Lattice gas on the ruby lattice, with V₁, V₂ and W

The infinite ruby lattice has sites (−1,−1), (2,−1), (1,1), (3,1), (−1,2), (1,3), repeated with periods (5,0) and (0,5), with metric R² = x² + xy + y². Each site has an occupation n = 0 or 1, and H = Σ V nᵢnⱼ + Σ W nᵢnⱼnₖ, counting each pair once, with couplings labelled by symmetry class. W acts on every image of the right triangle (2,−1), (1,1), (3,1) (2 per site).

class | R² | example | pairs per site
1 | 3 | (2,−1) to (1,1) | 1
2 | 4 | (1,1) to (3,1) | 1

Bound the least energy per site E₀ at each density θ from 0 to 1, for (V₁, V₂, W) = (3, 2, −1), (−5, 1, 1), (3, 2, 1), (3, −1, 1) and (4, 1, −2).

With spatial averages θ = ⟨n⟩, P = ⟨nᵢnⱼ⟩ and T = ⟨nᵢnⱼnₖ⟩, the energy per site is E = V₁P₁ + V₂P₂ + 2WT. An inequality that holds in every state of a small cluster can be averaged over all the cluster's symmetry images. That makes it a linear constraint on these moments in any configuration, periodic or not. Below, a, b, c, … are the values on a cluster's sites, in order, and brackets give the classes of their pairs. Coexisting domains of two structures attain the chord between their points (θ, E). Kanamori's method proves a chord to be E₀ by writing E minus the chord as a sum of nonnegative terms.

For (3, 2, −1), E = 3P₁ + 2P₂ − 2T. A search of periodic cells suggests these structures, with moments (θ, P₁, P₂, T):
I: the empty lattice; (0, 0, 0, 0); E = 0
II: particles only where y ≡ 2, 3 mod 5 (6-site cell); (1/3, 0, 0, 0); E = 0
III: particles only where y ≡ 1, 4, 7, 8 mod 10 (12-site cell); (1/2, 0, 1/6, 0); E = 1/3
IV: vacancies only where y ≡ 2, 3 mod 5 (6-site cell); (2/3, 1/3, 1/3, 1/3); E = 1
V: the full lattice; (1, 1, 1, 1); E = 3

On the right triangle a (2,−1), b (1,1), c (3,1) [ab in class 1; abc in T], L₁ = ⟨ab(1−c)⟩ = P₁ − T ≥ 0.
Chord I–II is exact, as E = 2L₁ + P₁ + 2P₂ ≥ 0.
On the equilateral triangle a (1,1), b (3,1), c (1,3) [all pairs in class 2], the integer N = a+b+c has ⟨N⟩ = 3θ and ⟨N²⟩ = 3θ + 6P₂, so (N−1)(N−2) ≥ 0 gives L₂ = 1 − 3θ + 3P₂ ≥ 0.
Chord II–III is exact, as E − (2θ − 2/3) = 2L₁ + (2/3)L₂ + P₁ ≥ 0.
On (2,−1), (1,1) [in class 1], L₃ = ⟨(1−a)(1−b)⟩ = 1 − 2θ + P₁ ≥ 0.
Chord III–IV is exact, as E − (4θ − 5/3) = 2L₁ + (2/3)L₂ + L₃ ≥ 0.
On (1,1), (3,1) [in class 2], L₄ = ⟨(1−a)(1−b)⟩ = 1 − 2θ + P₂ ≥ 0.
Chord IV–V is exact, as E − (6θ − 3) = 2L₁ + L₃ + 2L₄ ≥ 0.

So at chemical potential μ the ground state has θ = 1/3 for 0 < μ < 2, θ = 1/2 for 2 < μ < 4 and θ = 2/3 for 4 < μ < 6. A linear program at fixed θ also bounds E₀, starting from the range that the one-site moment leaves each term alone (Fréchet's inequalities). The table gives its bound at the θ of II, III and IV as larger clusters are admitted, and the worst gap there, relative to the 2/3 by which III beats a random arrangement with the same θ, which has E = 1.

θ | 1/3 | 1/2 | 2/3 | gap
each term alone (Fréchet) | −2/3 | −1 | 1/3 | 200%
plus L on ≤ 3 sites | 0 | 1/3 | 1 | 0

For (−5, 1, 1), E = −5P₁ + P₂ + 2T. The candidates are:
I: θ = 0, E = 0
VI: particles only where x − y ≡ 0 mod 3 (18-site cell); (1/3, 1/3, 0, 0); E = −5/3
VII: vacancies only where x − y ≡ 0 mod 3 (18-site cell); (2/3, 2/3, 1/3, 1/3); E = −7/3
V: θ = 1, E = −2

On the sites of L₃, L₅ = ⟨a(1−b)⟩ = θ − P₁ ≥ 0.
Chord I–VI is exact, as E + 5θ = 5L₅ + P₂ + 2T ≥ 0.
On (2,−1), (1,1), (3,1) [ab in class 1; bc in 2; abc in T], L₆ = ⟨b(1−a)(1−c)⟩ = θ − P₁ − P₂ + T ≥ 0.
Chord VI–VII is exact, as E − (−2θ − 1) = L₂ + 3L₅ + 2L₆ ≥ 0.
Chord VII–V is exact, as E − (θ − 3) = 3L₄ + 3L₅ + 2L₆ ≥ 0.
So θ = 1/3 for −5 < μ < −2 and θ = 2/3 for −2 < μ < 1.

For (3, 2, 1), E = 3P₁ + 2P₂ + 2T. The candidates are:
I: θ = 0, E = 0
II: θ = 1/3, E = 0
III: θ = 1/2, E = 1/3
VIII: vacancies only at (−1,−1), (−1,2), (1,3), (3,6), with periods (5,0), (−5,10) (12-site cell); (2/3, 1/3, 1/3, 1/6); E = 2
IX: vacancies only at (−1,−3), (3,1), (−1,4), with periods (5,0), (−5,10) (12-site cell); (3/4, 1/2, 1/2, 1/4); E = 3
V: θ = 1, E = 7

Chord I–II is exact, as E = 3P₁ + 2P₂ + 2T ≥ 0.
Chord II–III is exact, as E − (2θ − 2/3) = (2/3)L₂ + 3P₁ + 2T ≥ 0.
On the rectangle a (2,−1), b (4,−1), c (1,1), d (3,1), add these lines, whose means follow the arrows:
  −(a + b + c + d) → −4θ
  abc + abd + acd + bcd → 4T
Over 2⁴ states the least sum is −2, so L₇ = 1 − 2θ + 2T ≥ 0.
Chord III–VIII is exact, as E − (10θ − 14/3) = (2/3)L₂ + 3L₃ + L₇ ≥ 0.
Chord VIII–IX is exact, as E − (12θ − 6) = 3L₃ + 2L₄ + L₇ ≥ 0.
Chord IX–V is exact, as E − (16θ − 9) = 5L₃ + 4L₄ + 2L₆ ≥ 0.
So θ = 1/3 for 0 < μ < 2, θ = 1/2 for 2 < μ < 10, θ = 2/3 for 10 < μ < 12 and θ = 3/4 for 12 < μ < 16. At θ = 1/2 the linear program's bound, with Fréchet's inequalities always kept, drops from 1/3 to 0 without L₂. No other single L matters there.

For (3, −1, 1), E = 3P₁ − P₂ + 2T. The candidates are:
I: θ = 0, E = 0
X: particles only where x ≡ 2, 4 mod 5 (6-site cell); (1/2, 0, 1/2, 0); E = −1/2
IX: θ = 3/4, E = 3/2
V: θ = 1, E = 4

Chord I–X is exact, as E + θ = L₆ + 4P₁ + T ≥ 0.
Chord X–IX is exact, as E − (8θ − 9/2) = 4L₃ + L₆ + (1/2)L₇ ≥ 0.
Chord IX–V is exact, as E − (10θ − 6) = 5L₃ + L₄ + 2L₆ ≥ 0.
So θ = 1/2 for −1 < μ < 8 and θ = 3/4 for 8 < μ < 10.

For (4, 1, −2), E = 4P₁ + P₂ − 4T. The candidates are:
I: θ = 0, E = 0
II: θ = 1/3, E = 0
IV: θ = 2/3, E = 1/3
V: θ = 1, E = 1

Chord I–II is exact, as E = 4L₁ + P₂ ≥ 0.
Chord II–IV is exact, as E − (θ − 1/3) = 4L₁ + (1/3)L₂ ≥ 0.
Chord IV–V is exact, as E − (2θ − 1) = 4L₁ + L₄ ≥ 0.
So θ = 1/3 for 0 < μ < 1 and θ = 2/3 for 1 < μ < 2. At θ = 2/3 the linear program's bound drops from 1/3 to −1 without L₁. No other single L matters there.

The searches whose results were kept took 0.5 s.